Raising a lower bound with T1 and T2 operators, a few at a time: 6 electrons in 5 orbitals of the molecule NOC(N)N with its N1–O–C angle at 140°

The molecule CH₇N₃O (SMILES NOC(N)N, with its heavy atoms numbered from the left), with its N1–O–C angle set to 140°. Bond lengths in Å: N1–O 1.43; N1–H6 1.02. We keep 6 electrons in 5 atom-centred combinations of RHF/6-31G* orbitals, and freeze the other 36. They are 1 = sp(N1→O), 2 = sp(O→N1), 3 = sp(N1→H6), 4 = s(H6), 5 = sp(N1).

Let a_p and b_p remove an up and a down electron from orbital p, and E_pq = a_p†a_q + b_p†b_q. Then H = Σ h_pq E_pq + ½ Σ (pq|rs) (E_pq E_rs − δ_qr E_ps) is defined by these rounded integrals, with h_pq = h_qp and (pq|rs) = (qp|rs) = (rs|pq). Any others are set to zero. That can drop small repulsion integrals. With that and the rounding, this H is only a model of the active space. Energies are in millihartree.
h11 = −3365, h22 = −2656, h33 = −3532, h44 = −2321, h55 = −3193, h12 = −372, h13 = −144, h14 = −63, h15 = −100, h23 = −92, h24 = −28, h25 = −57, h34 = −422, h35 = −132, h45 = −79
(11|11) = 851, (11|22) = 503, (11|33) = 733, (11|44) = 398, (11|55) = 646, (22|22) = 959, (22|33) = 389, (22|44) = 273, (22|55) = 362, (33|33) = 952, (33|44) = 528, (33|55) = 655, (44|44) = 795, (44|55) = 376, (55|55) = 746
(12|12) = 14, (13|13) = 71, (14|14) = 6, (15|15) = 60, (23|23) = 2, (25|25) = 4, (34|34) = 17, (35|35) = 58, (45|45) = 9
(11|12) = 4, (11|13) = 36, (11|14) = 19, (11|15) = 35, (11|23) = 7, (11|24) = −2, (11|25) = 2, (11|34) = −19, (11|35) = −7, (11|45) = 16, (22|12) = −7, (22|13) = 34, (22|14) = 15, (22|15) = 34, (22|23) = −11, (22|24) = −7, (22|25) = −27, (22|34) = −4, (22|35) = −15, (22|45) = 5, (33|12) = −17, (33|13) = 24, (33|14) = 6, (33|15) = −21, (33|23) = 11, (33|25) = 8, (33|34) = 6, (33|35) = 33, (44|12) = −4, (44|13) = 12, (44|14) = −15, (44|15) = −18, (44|23) = 7, (44|25) = 3, (44|34) = 36, (44|35) = 19, (44|45) = −35, (55|12) = −14, (55|13) = −22, (55|14) = 15, (55|15) = 18, (55|23) = 10, (55|25) = 11, (55|34) = −17, (55|35) = 31, (55|45) = 25
(12|13) = 8, (12|15) = 6, (12|35) = −5, (13|14) = −3, (13|15) = 8, (13|23) = −5, (13|25) = −6, (13|34) = 4, (13|35) = −8, (13|45) = −6, (14|15) = 6, (14|34) = −3, (14|35) = −5, (14|45) = 2, (15|23) = −4, (15|25) = −4, (15|34) = −6, (15|35) = −7, (15|45) = 7, (23|35) = 2, (25|35) = 3, (34|35) = 4, (34|45) = −4, (35|45) = −3

E₀ is the lowest energy of this finite-basis H for 6 electrons with total spin 0. ⟨H⟩ is linear in the moments γ_pq = ⟨E_pq⟩ and Γ(pq|rs) = ⟨E_pq E_rs⟩ − δ_qr γ_ps, the spin-free one- and two-electron reduced density matrices (RDMs). As H is real, we can take the state to be real, with γ_pq = γ_qp and Γ(pq|rs) = Γ(rs|pq) = Γ(qp|sr). Minimizing ⟨H⟩ over all values of the moments that meet a chosen set of necessary conditions is a semidefinite program, and gives a lower bound (the variational 2-RDM method, or bootstrap).

Our operators are the excitations E_pq, the triplet excitations M_pq = √6 b_p†a_q, the singlet pairs S_pq = b_q a_p + b_p a_q, the triplet pairs T_pq = √6 a_q a_p, the hole pairs S† and T†, and c_p = √2 a_p and c†. The square roots only clear fractions. Averaging a state over all directions of its spin leaves γ and Γ unchanged, so we always do so, for trial states too. Then γ and Γ determine the averages of our operators' products, through ⟨a_p†a_q⟩ = γ_pq/2, ⟨a_p†b_r†b_s a_q⟩ = [2Γ(pq|rs) + Γ(ps|rq)]/6 and ⟨a_p†a_r†a_s a_q⟩ = [Γ(pq|rs) − Γ(ps|rq)]/6, and the same with a and b exchanged.

The N-representability conditions that we impose are:
- Sum rules, two for the number of electrons and one for the total spin: Σ γ_pp = 6, Σ_r Γ(pq|rr) = 5γ_pq and Σ_r Γ(pr|rq) = −γ_pq.
- The square O†O has ⟨O†O⟩ ≥ 0 for every real combination O of the operators in a chosen basis, so that their moment matrix ⟨A†B⟩ is positive semidefinite. It has a block for each type of operator, and the constant 1 counts as type E. Complete blocks give the P (S, T), Q (S†, T†) and G (E, M) conditions.

For a cubic operator O, the three-body terms cancel in the anticommutator {O†, O} = O†O + OO†, which we take as its square. So ⟨{O†, O}⟩ ≥ 0 is one more condition on the same moments (Erdahl). Cubic operators in the basis get blocks of their own, with entries ⟨{A†, B}⟩. The blocks Ec and Ma hold the products E_pq c_r (spin 1/2) and M_pq a_r (spin 3/2), and if complete they give the T2 condition. Sc and Ta hold S_pq c_r (spin 1/2) and T_pq a_r (spin 3/2), and give T1. Not all are independent, as S_pq c_r + S_qr c_p + S_rp c_q = 0.

This H is small enough to diagonalize, so we do that first. To make a trial state, we take the main kets of the exact lowest state, and optimize and round their amplitudes. This trial state, which we don't normalize, gives an upper bound. In its kets, pq creates the singlet pair a_p†b_q† + a_q†b_p†, and pp creates a_p†b_p†.
ψ = 500|22 33 55⟩ + 482|12 33 55⟩ + 465|12 34 55⟩ + 432|22 34 55⟩ + 298|11 34 55⟩ + 292|12 44 55⟩ + 291|11 33 55⟩ + 251|22 44 55⟩ + 209|11 44 55⟩ − 42|24 33 55⟩ − 26|14 33 55⟩ − 25|11 22 33⟩ − 23|11 22 34⟩ + 20|23 44 55⟩ − 18|11 22 55⟩ + 17|13 24 55⟩ − 16|11 25 34⟩ − 16|12 33 44⟩ − 15|11 25 33⟩ − 14|11 22 44⟩ − 14|22 33 44⟩ + 13|13 44 55⟩ − 12|11 24 55⟩ − 11|11 33 44⟩ − 10|12 33 45⟩ − 10|22 35 44⟩ + 9|11 24 33⟩ − 9|11 25 44⟩ − 8|11 23 55⟩ − 8|12 35 44⟩ − 7|11 33 45⟩ − 7|22 33 45⟩ − 6|14 22 33⟩ + 5|11 22 45⟩ − 5|11 23 44⟩ − 5|13 22 55⟩ − 5|33 44 55⟩ + 4|11 22 35⟩ − 4|11 24 35⟩ − 4|11 35 44⟩ + 4|13 22 44⟩ − 4|15 22 34⟩ − 3|15 22 44⟩ + 3|25 33 44⟩ − 2|13 22 45⟩ − 2|15 24 33⟩
Its energy is U ≈ −12208.327, and its correlation energy, counted from the determinant of its most occupied natural orbitals, is 45. The orbitals hold 0.85, 1.15, 1.21, 0.79 and 2.00 electrons. By the gap we mean U minus the lower bound, and by a gain or loss a rise or fall of the lower bound. We also use E₀ to judge our progress and decide when to stop.

We start with every linear and quadratic operator in the basis. The bound is then −12210.202.

At each step we look for single operators or small groups that would rule out the current minimizer, and shortlist them, mainly by cheap estimates that use ψ. We try each candidate by solving again, and keep the one that raises the bound most per operator. Those that we show or work through are picked afterwards: the winner, and a sample that favours large gains and violations. Choices are made before rounding, and ties or very near ties are broken arbitrarily. Gains, losses and computed bounds follow from the rounded gaps, so a very small gain or loss shows as zero. Moments, matrix entries, weights and other diagnostics are each rounded from unrounded values, so they can disagree in the last digits, or show as zero when small. Numbers are computed in floating point unless they are called proved. Proved bounds are rounded outwards, and the windows between them come from the printed numbers, as do percentages. By the minimizer we mean the optimal moments, taken near their analytic centre if they aren't unique.

Step 1. The gap is 1.875. We try 22 candidates, and show 5.
The off-diagonal moments that lower the minimizer's energy most, relative to ψ, are Γ(13|31) = −0.532 (−0.518 in ψ; coefficient 71 in ⟨H⟩, counting every term with this moment), Γ(15|15) = −0.035 (−0.030 in ψ; coefficient 60 in ⟨H⟩) and Γ(13|13) = −0.011 (−0.007 in ψ; coefficient 71 in ⟨H⟩).
Gains from some candidates: M11a2, M31a4, M32a3 and M32a4 → 0.112; M11a2, M31a4, M32a3 and M41a4 → 0.182; M11a4, M12a3, M22a3 and M33a4 → 0.269; M22a4, M33a4 and M33a5 → 0.014; S13c4, S14c3, S24c3 and S33c2 → 0.086.
A larger group can help where its members can't. So when progress is slow, we may also add many of a block's operators at once, and repeatedly drop those that the certificate needs least. Of the groups along the way that are small enough for one step (never over 14) and keep over 15% of the gain that the pruning starts with, we take the one that gains most per operator. Blocks that are hardly violated or lack fewer than four operators are left out. A dash means that the operators added gain too little to be worth pruning, or that pruning left no such group. In block Ec the pruning starts from only 64 of the missing operators.
block | lowest eigenvalue if complete | missing operators | gain from all | group left by pruning | its gain | per operator
Ec | −0.012 | 125 | 1.847 | E11c2, E12c1, E13c4, E14c2, E14c3, E21c2, E23c4, E24c4, E32c3, E41c3, E42c4, E43c1, E55c1, E55c4 | 0.492 | 0.035
Ma | −0.010 | 50 | 1.743 | M11a5, M12a3, M12a5, M21a5, M24a5, M31a2, M31a5, M33a4, M42a3, M43a5, M51a2, M52a3, M53a4 | 0.332 | 0.026
Sc | −0.011 | 50 | 1.430 | S11c2, S12c5, S13c4, S14c3, S22c1, S24c1, S44c2, S55c2 | 0.352 | 0.044
We keep M11a4, M12a3, M22a3 and M33a4.

The dual solution is a certificate: it writes ⟨H⟩ as the bound plus nonnegative terms, such as weighted squares. A term's slack is its value in ψ, so the slacks add up to the gap and show where the bound, or ψ, falls short. In a tight certificate, an operator's square can therefore have a large weight only if the operator nearly annihilates ψ. A certificate's split into squares isn't unique, so squares that we quote in different places can come from different splits. In tables, O combines the new operators, and perhaps some already in the basis, so that its square has a negative average at the minimizer.

Step 2. The gap is 1.606. We try 45 candidates, and show 8.
Terms with most slack, taking at most one from each block: the square of E44 − 0.78 E22 + 0.73 E33 − 0.73 + … with weight 90 has 0.36; the square of T12† − 0.52 T34† − 0.17 T15† + 0.13 T35† + … with weight 101 has 0.23.
add | O | ⟨{O†, O}⟩ | in ψ | gain
M11a3 | M33a4 + 0.42 M22a3 + 0.3 M11a3 + 0.3 M12a3 − 0.27 M11a4 | −0.00086 | 0.0025 | 0.039
M21a2 | M33a4 + 0.32 M12a3 − 0.31 M11a4 + 0.3 M21a2 + 0.11 M22a3 | −0.00049 | 0.0031 | 0.023
M31a2 | M33a4 + 0.5 M12a3 − 0.5 M31a2 − 0.44 M11a4 + 0.18 M22a3 | −0.0018 | 0.0057 | 0.066
M31a2, M41a4 | M33a4 − 0.7 M31a2 + 0.4 M12a3 − 0.38 M11a4 + 0.16 M22a3 + 0.05 M41a4 | −0.0053 | 0.0046 | 0.224
M32a4 | M33a4 + 0.34 M12a3 − 0.31 M11a4 + 0.12 M22a3 − 0.01 M32a4 | −0.00013 | 0.0031 | 0.008
M41a3 | M33a4 + 0.32 M12a3 − 0.296 M11a4 + 0.115 M22a3 + 0.02 M41a3 | −0.00042 | 0.0028 | 0.025
M42a3 | M33a4 + 0.3 M12a3 − 0.27 M11a4 + 0.11 M22a3 + 0.02 M42a3 | −0.00048 | 0.0024 | 0.033
M53a4 | M33a4 + 0.38 M12a3 − 0.34 M11a4 − 0.2 M53a4 + 0.135 M22a3 | −0.00013 | 0.0039 | 0.003
We keep M31a2 and M41a4. The new certificate has M41a4 in the square of M33a4 − 0.47 M31a2 + 0.29 M12a3 + 0.04 M41a4 + …, with weight 97, and its cross terms with M41a4 supply 3.3 of the coefficient 14 of Γ(23|44) in ⟨H⟩.

Step 3. The gap is 1.382. We try 42 candidates, and show 4.
Slack in each block or other part of the certificate, leaving out any that rounds to zero: E 0.55, M 0.16, S 0.09, S† 0.18, T† 0.20, Ma 0.20.
Off the diagonal, the energy is lowered most by γ45 = 0.003 (−0.001 in ψ; coefficient −158 in ⟨H⟩), Γ(13|31) = −0.524 (−0.518 in ψ; coefficient 71 in ⟨H⟩) and Γ(15|15) = −0.035 (−0.030 in ψ; coefficient 60 in ⟨H⟩).
The minimizer has Γ(13|31) = −0.524 (−0.518 in ψ; coefficient 71 in ⟨H⟩). For A = M11a2, B = M12a3, C = M22a3 and D = M32a3,
⟨{A†, A}⟩ = 3γ11 − 3Γ(11|11) − Γ(11|22) − 2Γ(12|21) = 0.00296
⟨{A†, B}⟩ = 3Γ(11|13) + Γ(12|23) − Γ(13|22) = 0.0334, ⟨{B†, B}⟩ = 3γ11 − 2Γ(11|22) − 2Γ(11|33) − Γ(12|21) − Γ(13|31) + Γ(22|33) − Γ(23|32) = 1.40
⟨{A†, C}⟩ = Γ(11|23) + 2Γ(12|31) = 0.0324, ⟨{B†, C}⟩ = 3γ12 − 3Γ(12|22) − 2Γ(12|33) − Γ(13|32) = −0.58, ⟨{C†, C}⟩ = 3γ22 − 3Γ(22|22) − Γ(22|33) − 2Γ(23|32) = 1.74
⟨{A†, D}⟩ = Γ(11|33) + 2Γ(13|31) = −0.0511, ⟨{B†, D}⟩ = 3γ13 − Γ(12|23) − 2Γ(13|22) − 3Γ(13|33) = −0.02, ⟨{C†, D}⟩ = 3γ23 − 3Γ(22|23) − 3Γ(23|33) = −0.05, ⟨{D†, D}⟩ = 3γ33 − Γ(22|33) − 2Γ(23|32) − 3Γ(33|33) = 1.63
So O = A − 0.04B − 0.03C + 0.03D has ⟨{O†, O}⟩ = −0.00070, against 0.0010 in ψ.
Adding M11a2 and M32a3 gains 0.036, and separately they gain 0.012 and 0.001.
Other candidates:
add | O | ⟨{O†, O}⟩ | in ψ | gain
M11a2 | M11a2 + 0.9 M33a4 − 0.4 M31a2 − 0.06 M11a4 + 0.05 M41a4 | −0.00060 | 0.0026 | 0.012
M11a2, M31a4, M41a3 | M11a2 + 0.4 M31a4 + 0.4 M41a3 − 0.16 M41a4 − 0.06 M22a3 − 0.05 M12a3 | −0.0028 | 0.00079 | 0.099
M21a3 | M31a2 − 0.8 M33a4 + 0.65 M21a3 + 0.6 M12a3 + 0.18 M22a3 − 0.1 M41a4 | −0.0055 | 0.0063 | 0.069
We keep M21a3, which takes two electrons from sp(N1→O) and sp(N1→H6) and puts one into sp(O→N1). To see why M21a3 and M12a3 go together, note that M21a3|11 33 55⟩ = −M12a3|22 33 55⟩. These kets have amplitudes 291 and 500 in ψ, so they cancel in M21a3 + 0.58 M12a3. Its square averages to 0.21 in ψ, against 1.0 for M21a3 alone. The new certificate has M21a3 in the square of M33a4 − 0.83 M31a2 − 0.39 M21a3 − 0.26 M12a3 − 0.06 M22a3 + …, with weight 31, and its cross terms with M21a3 supply −4.5 of the coefficient −14 of Γ(12|22) in ⟨H⟩.

Step 4. The gap is 1.313. We try 48 candidates, and show 7.
add | O | ⟨{O†, O}⟩ | in ψ | gain
M11a3 | M12a3 + 0.67 M21a3 + 0.4 M31a2 − 0.32 M11a4 − 0.31 M11a3 − 0.06 M41a4 | −0.0013 | 0.0040 | 0.029
M32a3 | M12a3 + 0.64 M21a3 − 0.34 M11a4 + 0.33 M22a3 + 0.04 M32a3 − 0.04 M41a4 | −0.00045 | 0.0029 | 0.016
M33a5 | M33a4 + 0.68 M12a3 − 0.38 M11a4 + 0.27 M21a3 + 0.23 M22a3 − 0.024 M33a5 | −0.00054 | 0.0028 | 0.081
M42a3 | M12a3 + 0.66 M21a3 + 0.4 M31a2 − 0.33 M11a4 + 0.32 M22a3 − 0.07 M42a3 | −0.0017 | 0.0033 | 0.037
M43a5 | M33a4 + 0.68 M12a3 − 0.38 M11a4 + 0.27 M21a3 + 0.23 M22a3 + 0.02 M43a5 | −0.00057 | 0.0028 | 0.086
M44a5 | M33a4 + 0.68 M12a3 − 0.38 M11a4 + 0.27 M21a3 + 0.23 M22a3 + 0.023 M44a5 | −0.00047 | 0.0028 | 0.080
M52a5 | M33a4 + 0.91 M12a3 − 0.7 M52a5 − 0.48 M11a4 + 0.4 M21a3 + 0.31 M22a3 | −0.00064 | 0.0060 | 0.028
We keep M43a5, which takes two electrons from sp(N1→H6) and sp(N1) and puts one into s(H6).

Step 5. The gap is 1.227. We try 47 candidates, and show 5.
Gains from some candidates: M11a2 → 0.049; M21a4 → 0.011; M21a5 → 0.008; M23a4 → 0.009; M53a4 → 0.042.
We again add many operators at once and prune them. In block Ec the pruning starts from only 64 of the missing operators.
block | lowest eigenvalue if complete | missing operators | gain from all | group left by pruning | its gain | per operator
Ec | −0.0073 | 125 | 1.199 | – | – | –
Ma | −0.0070 | 42 | 1.095 | M11a2, M13a4, M32a3, M41a3 | 0.201 | 0.050
Sc | −0.0078 | 50 | 0.799 | S11c2, S11c5, S13c4, S14c3, S22c1, S22c4, S23c4, S24c1, S24c3, S33c4, S44c3, S55c2, S55c3, S55c4 | 0.159 | 0.011
We keep M11a2, M13a4, M32a3 and M41a3.

Step 6. The gap is 1.026. We try 44 candidates, and show 5.
Slack by part: E 0.46, M 0.10, S 0.07, S† 0.13, T† 0.08, Ma 0.19.
Terms with most slack: the square of E22 − 0.97 E33 − 0.85 E44 + 0.7 + … with weight 80 has 0.25; the square of M11a2 − 0.81 M13a4 + 0.43 M33a4 + 0.21 M12a3 + … with weight 63 has 0.08.
add | O | ⟨{O†, O}⟩ | in ψ | gain
M31a4, M32a4 | M12a3 + 0.64 M21a3 − 0.35 M11a4 + 0.33 M22a3 + 0.08 M32a4 + 0.05 M31a4 | −0.00050 | 0.0023 | 0.059
M32a4 | M12a3 + 0.64 M21a3 − 0.34 M11a4 + 0.33 M22a3 + 0.05 M32a4 − 0.05 M41a3 | −0.00034 | 0.0023 | 0.038
M32a4, M42a3 | M13a4 − 0.7 M11a2 + 0.43 M32a4 + 0.4 M42a3 − 0.2 M41a3 + 0.08 M22a3 | −0.0019 | 0.0035 | 0.092
M32a4, M42a3, M42a4 | M42a3 + 0.7 M32a4 − 0.3 M41a4 − 0.3 M42a4 − 0.14 M41a3 | −0.0018 | 0.0032 | 0.131
M42a4 | M32a3 + 0.9 M42a4 − 0.7 M31a2 + 0.07 M41a3 − 0.03 M11a4 + 0.03 M41a4 | −0.00039 | 0.0029 | 0.041
We keep M32a4 and M42a3. Note that M32a4|12 44 55⟩ = −M42a3|12 33 55⟩. These kets have amplitudes 292 and 482 in ψ, so they cancel in M32a4 + 0.61 M42a3. Its square averages to 0.30 in ψ, against 1.1 for M32a4 alone. The new certificate has M42a3 in the square of M42a3 + 0.78 M32a4 − 0.35 M33a4 + 0.33 M32a3 + …, with weight 26.

Step 7. The gap is 0.934. We try 41 candidates, and show 4.
add | O | ⟨{O†, O}⟩ | in ψ | gain
M12a5, M51a2, M52a3 | M51a2 − 0.31 M32a4 − 0.28 M42a3 − 0.14 M32a3 − 0.08 M52a3 + 0.06 M12a5 | −0.00065 | 0.0025 | 0.069
M23a4 | M23a4 + 0.7 M13a4 − 0.7 M42a3 − 0.42 M32a4 − 0.28 M32a3 + 0.27 M41a4 | −0.0012 | 0.0019 | 0.021
M42a4 | (no short one found with round coefficients and a sizeable violation) | – | – | 0.039
M52a5 | M52a5 + 0.78 M42a3 + 0.63 M32a4 + 0.6 M31a2 + 0.32 M32a3 − 0.2 M41a4 | −0.00089 | 0.0021 | 0.039
We keep M42a4, which takes two electrons from sp(O→N1) and s(H6) and puts one into s(H6). Note that M32a3|12 34 55⟩ = −M42a4|12 34 55⟩ and M32a3|13 24 55⟩ = M42a4|12 34 55⟩. In ψ, |12 34 55⟩ and |13 24 55⟩ have amplitudes 465 and 17, so they cancel in M32a3 + 0.96 M42a4. Its square averages to 0.005 in ψ, against 1.6 for M32a3 alone. The new certificate has M42a4 in the square of M33a4 + 0.82 M12a3 − 0.8 M42a3 + 0.77 M42a4 + 0.57 M32a3 + …, with weight 16.

Step 8. The gap is 0.895. We try 40 candidates, and show 7.
Gains from some candidates: M11a5, M12a5 and M31a4 → 0.067; M11a5, M12a5, M31a4 and M53a4 → 0.092; M21a5, M33a5, M34a5, M51a2 and M52a4 → 0.144; M31a4 → 0.022; M34a5 → 0.027; M43a4 → 0.017; M53a4 → 0.026.
We again add many operators at once and prune them. In block Ec the pruning starts from only 64 of the missing operators.
block | lowest eigenvalue if complete | missing operators | gain from all | group left by pruning | its gain | per operator
Ec | −0.0048 | 125 | 0.867 | – | – | –
Ma | −0.0053 | 35 | 0.763 | M11a5, M12a4, M13a5, M21a2, M21a4, M23a4, M31a5, M32a5, M41a5, M42a5, M51a2, M52a3, M52a4, M53a4 | 0.417 | 0.030
Sc | −0.0057 | 50 | 0.555 | S11c2, S11c5, S12c5, S14c2, S22c1, S22c4, S23c4, S33c2, S33c4, S44c1, S44c3, S44c5, S55c2, S55c3 | 0.132 | 0.0094
We keep M11a5, M12a4, M13a5, M21a2, M21a4, M23a4, M31a5, M32a5, M41a5, M42a5, M51a2, M52a3, M52a4 and M53a4.

Step 9. The gap is 0.478. We try 25 candidates, and show 1.
add | O | ⟨{O†, O}⟩ | in ψ | gain
M51a3 | (no short one found with round coefficients and a sizeable violation) | – | – | 0.063
We keep M51a3, which takes two electrons from sp(N1→O) and sp(N1→H6) and puts one into sp(N1).

Steps 10 to 13, showing only what we keep:
step | gap | add | O | ⟨{O†, O}⟩ | in ψ | gain
10 | 0.415 | M14a5, M21a5, M51a4 | (no short one found with round coefficients and a sizeable violation) | – | – | 0.142
11 | 0.273 | M31a4 | (no short one found with round coefficients and a sizeable violation) | – | – | 0.027
12 | 0.246 | M43a4 | (no short one found with round coefficients and a sizeable violation) | – | – | 0.022
13 | 0.224 | M33a5, M34a5 | (no short one found with round coefficients and a sizeable violation) | – | – | 0.028

At step 6 we also tried adding many operators at once and pruning them, but got no better small group. With 37 operators added, the bound is −12208.523 and the gap is 0.196. We stop here to keep the program small.

Gains from completing one block: Ec → 0.168; Ma → 0.064; Sc → 0.067; Ta → 0.000.
Completing every cubic block would leave a gap of 0.027.

To see which of the first 12 choices still matter, we take each out of the final basis in turn:
operators | gain when added | loss if removed now
M11a4, M12a3, M22a3, M33a4 | 0.269 | 0.249
M31a2, M41a4 | 0.224 | 0.053
M21a3 | 0.069 | 0.034
M43a5 | 0.086 | 0.009
M11a2, M13a4, M32a3, M41a3 | 0.201 | 0.214
M32a4, M42a3 | 0.092 | 0.136
M42a4 | 0.039 | 0.018
M11a5, M12a4, M13a5, M21a2, M21a4, M23a4, M31a5, M32a5, M41a5, M42a5, M51a2, M52a3, M52a4, M53a4 | 0.417 | 0.539
M51a3 | 0.063 | 0.036
M14a5, M21a5, M51a4 | 0.142 | 0.092
M31a4 | 0.027 | 0.033
M43a4 | 0.022 | 0.018

Call an orbital full if it holds over 1.5 electrons in ψ, empty if under 0.5, and otherwise half-full. This is what the bound loses when a whole class of operators is taken out of the basis, leaving aside the constant and any linear operators:
block | takes electrons from | puts them into | operators | loss
Ma | half-full, half-full | half-full | 20 | 1.235
Ma | full, half-full | half-full | 11 | 0.451
Ma | half-full, half-full | full | 6 | 0.247

The sum-of-squares certificate for the conditions that we chose, rounded to rational numbers and verified in exact arithmetic, proves E₀ ≥ −12208.523. These are some of its main squares:
weight | operator | slack
129 | M11a2 + 0.54 M33a4 + 0.42 M23a4 + 0.38 M21a2 + … | 0.022
56 | M13a4 + 0.42 M51a2 + 0.41 M42a3 + 0.32 M32a4 + … | 0.019
54 | M21a4 + 0.71 M12a4 − 0.52 M12a3 + 0.5 M53a4 + … | 0.010
34 | M21a2 − 0.76 M23a4 + 0.64 M32a3 + 0.61 M42a4 + … | 0.012
33 | M51a2 − 0.54 M42a3 − 0.47 M32a4 + 0.38 M42a4 + … | 0.009
23 | M42a3 − 0.9 M31a4 + 0.86 M32a3 − 0.67 M41a3 + … | 0.008
Note that (M31a4)†|22 33 55⟩ = (M32a3)†|12 34 55⟩. These kets have amplitudes 500 and 465 in ψ, so they cancel in the adjoint of M31a4 − 1.1 M32a3. Its square averages to 0.34 in ψ, against 1.5 for M31a4 alone.

With the trial state, we have proved −12208.523 ≤ E₀ ≤ −12208.326, a window of 0.197, or 0.44% of ψ's correlation energy. Our earlier diagonalization gave E₀ ≈ −12208.349, so the lower bound is off by 0.174 and the upper by 0.023.